Inner projections for two electrons on a sphere

Two electrons on the surface of a sphere in ℝ³ have H = −½(∇₁² + ∇₂²) + V, with V = 8/r along the chord r, for unit radius. For a radius of 8 bohr the energy is E/64 hartree. E is the second level of symmetry ¹D°, whose states are functions of r times (x₁y₂ − x₂y₁)(z₁ − z₂) + (x₁z₂ − x₂z₁)(y₁ − y₂).

Bounds are rounded outwards (lower ones down, upper ones up). Gaps come from the printed numbers.

Write the state as f(r) times the free state with orbital momenta 1 and 2. On f, H = 4 + K + V, and means ⟨…⟩ have the weight r⁵(4 − r²) on [0, 2]. Here Krᵏ = ¼k(k + 8) rᵏ − k(k + 4) rᵏ⁻², so Kr = −5/r + (9/4)r and Kr² = −12 + 5r². Its levels are 0, 5, 12, 21, … ⟨Krᵏ⟩ = 0 and ⟨r⟩ = 32/21 give ⟨r⁻¹⟩ = 24/35, ⟨r²⟩ = 12/5, ⟨r³⟩ = 128/33, ⟨r⁴⟩ = 32/5 and ⟨r⁵⟩ = 1536/143.

Schwarz's inequality gives V ≥ |g⟩⟨g|/⟨g²/V⟩ for any g. Choosing g = (K − ε)f makes this weaker repulsion solvable: it lifts as many of K's levels above ε as the quadratic form G = ⟨fg⟩ + ⟨g²/V⟩ has negative directions. Try f = 1 − (5/12)r², with Kf = 5 − (25/12)r² and 1/V = r/8:
⟨f²⟩ = ⟨1 − (5/6)r² + (25/144)r⁴⟩ = 1 − 2 + 10/9 = 1/9
⟨rf²⟩ = ⟨r − (5/6)r³ + (25/144)r⁵⟩ = 32/21 − 320/99 + 800/429 = 128/819.
So G = (16/819)(ε − 5)² − (1/9)(ε − 5), negative from 5.000 to 10.688. Hence E − 4 ≥ 10.687.

At ε = 11.143, one of two levels must be lifted:
f = 1 + 3.9r − 2.8r²
g = −19.5/r + 22.457 − 34.6827r + 17.2004r²
⟨fg⟩ ≈ ⟨−19.5/r − 53.593 + 107.4996r − 180.94173r² + 164.19312r³ − 48.16112r⁴⟩ ≈ −8.77655
⟨g²/V⟩ ≈ ⟨47.53125/r − 109.47788 + 232.11777r − 278.5693r² + 246.92856r³ − 149.13908r⁴ + 36.98172r⁵⟩ ≈ 8.77554.
G ≈ −0.00101 < 0, so E − 4 ≥ 11.143. Bazley's projection on 2, 3, 4, 8 and 16 of K's eigenfunctions gives 11.102, 11.153, 11.1611, 11.16489 and 11.1651038.

Building f from the first n of 1, r, r², …, with Rayleigh–Ritz in the same, encloses E − 4. Gaps are relative to V's shift of this level, about 6.17.
n | lower | upper | gap | time
3 | 11.143 | 11.206 | 1.0% | 20 ms
4 | 11.16476 | 11.16527 | 0.0083% | 20 ms
6 | 11.16511383305 | 11.16511383343 | 6.2×10⁻⁹% | 20 ms
So 15.16511383305 ≤ E ≤ 15.16511383343.